Effective mass along ∇y from the ground state's density, in a rectangular lattice with plane group p2mg

In the infinite continuum, H = −∇² + (∇²√ρ)/√ρ has ground state √ρ, where

ρ = 1 − 0.2 C₁ + 0.4 C₂ − 0.6 C₃
C₁ = cos y
C₂ = sin x sin y
C₃ = cos 2y

The coordinates are the phases of the reciprocal basis vectors, in which ∇² = ∂x² + 0.75∂y². For small k along ∇y the lowest band is φ|k|². Bound φ = m/m*, which is also a mean-field condensate's superfluid fraction at this density.

Bounds are rounded outwards (lower ones down, upper ones up). Percentages come from the printed numbers.

For periodic u, the state √ρ exp(iκ(y + u)) has energy κ²J, where J = ⟨ρ|∇(y + u)|²⟩ is a mean over the cell. The best u is exact to order κ², so φ = min J/0.75. Subdividing the cell proves 0.16 ≤ ρ ≤ 2.01, so φ ≥ 0.16. By Cauchy–Schwarz, any conserved current also gives a lower bound. A uniform one gives φ ≥ 1/⟨1/ρ⟩ ≥ 0.68, and straight streamlines (Leggett) the mean of each line's harmonic mean, φ ≥ 0.68. At fixed y, ρ averages to 1 − 0.2 cos y − 0.6 cos 2y, so the best u(y) gives the harmonic mean of that, φ ≤ 0.72.

Any u has a residual r = ∇·ρ∇(y + u), and correcting it would lower J by exactly ⟨r (−∇·ρ∇)⁻¹ r⟩. Replacing ρ there by its extremes puts the minimum between J − R/0.16 and J − R/2.01, where R = ⟨r (−∇²)⁻¹ r⟩. These nine waves are needed, with −∇²f = tf:

wave | t | mean square
f₁ = sin y | 0.75 | 1/2
f₂ = sin x cos y | 1.75 | 1/4
f₃ = sin 2y | 3 | 1/2
f₄ = sin x | 1 | 1/2
f₅ = sin x cos 2y | 4 | 1/4
f₆ = sin 3y | 6.75 | 1/2
f₇ = cos 2x sin 2y | 7 | 1/4
f₈ = sin x cos 3y | 7.75 | 1/4
f₉ = sin 4y | 12 | 1/2

∇y·∇C₁ = −0.75 f₁, ∇y·∇C₂ = 0.75 f₂ and ∇y·∇C₃ = −1.5 f₃. So u = 0 has r = 0.15 f₁ + 0.3 f₂ + 0.9 f₃ and R = 0.15²×(1/2)/0.75 + 0.3²×(1/4)/1.75 + 0.9²×(1/2)/3 ≈ 0.1629, giving −0.36 ≤ φ ≤ 0.90, which gains nothing from below. Next vary u in f₁, f₂ and f₃.

−∇·(C₁∇f₁) = (3/4) f₃
−∇·(C₂∇f₁) = −(3/4) f₅
−∇·(C₃∇f₁) = (3/8) f₁ + (9/8) f₆
−∇·(C₁∇f₂) = (1/2) f₄ + (5/4) f₅
−∇·(C₂∇f₂) = (3/8) f₃ − (7/8) f₇
−∇·(C₃∇f₂) = (1/8) f₂ + (13/8) f₈
−∇·(C₁∇f₃) = (3/4) f₁ + (9/4) f₆
−∇·(C₂∇f₃) = (3/4) f₂ − (9/4) f₈
−∇·(C₃∇f₃) = 3 f₉

With coefficients c₁, c₂ and c₃, J = 0.75 − 0.15 c₁ − 0.15 c₂ − 0.9 c₃ + 0.2625 c₁² − 0.15 c₁c₃ + 0.41875 c₂² + 0.15 c₂c₃ + 1.5 c₃². Near its minimum, u = 0.38 f₁ + 0.12 f₂ + 0.31 f₃ has J ≈ 0.572 and
r = −0.003 f₁ + 0.006 f₂ + 0.009 f₃ + 0.012 f₄ + 0.144 f₅ + 0.396 f₆ + 0.042 f₇ + 0.396 f₈ + 0.558 f₉.
Then R ≈ 0.0311 (its largest parts being 42% from f₉, 37% from f₆ and 16% from f₈), so 0.50 ≤ φ ≤ 0.75. The best u has the symmetry of ∇y·∇ρ, and all such waves up to a cutoff give:

symmetrized waves in u | J/0.75 ≤ | φ ≥ | φ ≤ | width/(1 − φ) | time
4 with t ≤ 3 | 0.77 | 0.50 | 0.75 | 81% | 5 ms
9 with t ≤ 7.75 | 0.74 | 0.57 | 0.73 | 52% | 0.8 ms
20 with t ≤ 19 | 0.704 | 0.655 | 0.700 | 15% | 6 ms
44 with t ≤ 43.75 | 0.6933 | 0.6866 | 0.6928 | 2.0% | 8 ms
97 with t ≤ 100 | 0.69146 | 0.69111 | 0.69143 | 0.10% | 2 ms
214 with t ≤ 226.75 | 0.6913585 | 0.6913542 | 0.6913582 | 0.0013% | 12 ms

So 1.4464282 ≤ m*/m ≤ 1.4464366. Second order in ρ − 1 gives 1 − 0.1629/0.75, which is provably too high, by about 30% of 1 − φ. Along ∇x, φ lies in [0.975, 0.976], so that direction is lighter.

Changing the modulation gives:

ρ | second order | certified φ
1 − 0.1 C₁ + 0.2 C₂ − 0.3 C₃ | 0.946 | [0.941, 0.942]
1 + 0.1 C₁ − 0.2 C₂ + 0.3 C₃ | 0.946 | [0.944, 0.945]
1 + 0.4 C₂ − 0.6 C₃ | 0.803 | [0.785, 0.786]
1 − 0.2 C₁ − 0.6 C₃ | 0.800 | [0.711, 0.712]
1 − 0.2 C₁ + 0.4 C₂ | 0.963 | [0.961, 0.962]